Delsarte–Yudin bounds for 37 particles on a circle with the soft-core repulsion 1/(1 + (r/1.2)³)

N = 37 classical particles lie on the unit circle in ℝ², and r is the chord between two. The energy E sums 1/(1 + (r/1.2)³) over all 666 pairs, and E₀ is its minimum. Particles may coincide.

Bounds, including those on the energy's second difference in N, are rounded outwards (lower ones down, upper ones up). Gaps and the slack on the trial come from the printed bounds.

Write 1/(1 + (r/1.2)³) as f(t), with t = x·y = 1 − r²/2. For a pair at the angle θ put P_k(t) = cos kθ. By the addition theorem, each structure factor S_k = 1 + (2/37) Σ_pairs P_k(t) is a sum of squares. For h = Σ c_k P_k,
E = 684.5 c₀ − 18.5 h(1) + Σ_pairs (f − h) + 18.5 Σ_(k≥1) c_k S_k,
so E₀ ≥ 684.5 c₀ − 18.5 h(1) if h ≤ f and c₁, c₂, … ≥ 0. Numerically f = 0.495 + 0.413 P₁ + 0.109 P₂ + 0.00955 P₃ − 0.0101 P₄ − 0.00840 P₅ − 0.00439 P₆ + … The negative P₄ term rules out h = f.

Linear programs find h, and interval arithmetic proves h ≤ f. The dual optimum (uncertified) gives a particle w partners at each contact point t, and its first negative S_k shows the least degree worth trying next.
degree | t (w) with w ≥ 0.01 | f(t) | lower bound | next S_k ≤ −0.002 (k ≤ 37) | seconds
1 | −0.028 (36) | 0.37 | 246.1 | S₂ = −35 | 0.04
2 | −1 (11.5), 0.328 (20.7), 1 (3.7) | 0.178, 0.526, 1 | 308.67 | S₃ = −24 | 0.02
3 | −1 (9.3), 0 (18.5), 1 (8.3) | 0.178, 0.379, 1 | 312.818 | – | 0.05

The best of 300 descents puts the particles on 4 sites, to within r = 0.02: 1 site holding 10 and 3 sites holding 9. Pairs of sites lie at t = −1 (×1), −0.998 (×1), −0.032 (×2), 0.032 (×2). Its S_k start 0.0049, 0.029, 0.20, 37, 0.092, 0.048. Its verified energy gives 312.818 ≤ E₀ ≤ 312.976. Random positions average 329.75, so the correlation energy (the amount that the upper bound saves) is 16.77. Relative to the correlation energy, the gap is 399% at degree 1, 26% at 2 and 0.94% at 3.

A short certificate is exactly
h = 0.484021 + 0.39667 P₁ + 0.10479 P₂ + 0.01451 P₃,
with h ≤ f proved on 25 subintervals. It has h(1) = 0.999991 against f(1) = 1, so E₀ ≥ 312.812. Its slack on the trial is 0.164. From unrounded values, the S_k supply 89.6% of that, including S₁ (22.3%), S₂ (34.5%) and S₃ (32.8%). The table shares out the rest, assigning the trial's pairs to the nearest local minimum of f − h.
t | P₁, P₂, P₃ | f | h | pairs | share of slack
−1 | −1, 1, −1 | 0.177632 | 0.177631 | 171 | 0.2%
0.0002 | 0.0002, −1, −0.001 | 0.379315 | 0.379302 | 342 | 9.4%
1 | 1, 1, 1 | 1.000000 | 0.999991 | 153 | 0.8%

The same h gives E₀ ≥ 0.2420105N² − 0.4999955N for every N.
N | lower | trial's sites × occupancy | upper
35 | 278.963 | 3×9 + 1×8 | 279.116
36 | 295.64577 | 4×9 | 295.65154
37 | 312.812 | 1×10 + 3×9 | 312.976
38 | 330.463 | 2×10 + 2×9 | 330.670
39 | 348.598 | 3×10 + 1×9 | 348.753
With the best bounds for 37, this puts E₀(38) − 2E₀(37) + E₀(36) between 0.15 and 0.69.

Must particles come close? If all pairs have r ≥ r₀, h ≤ f is only needed there, and degree 37 gives E ≥ 312.850 for r₀ = 0.02 and E ≥ 313.067 for r₀ = 0.05. The last exceeds the upper bound, so every ground state has a pair with r < 0.05.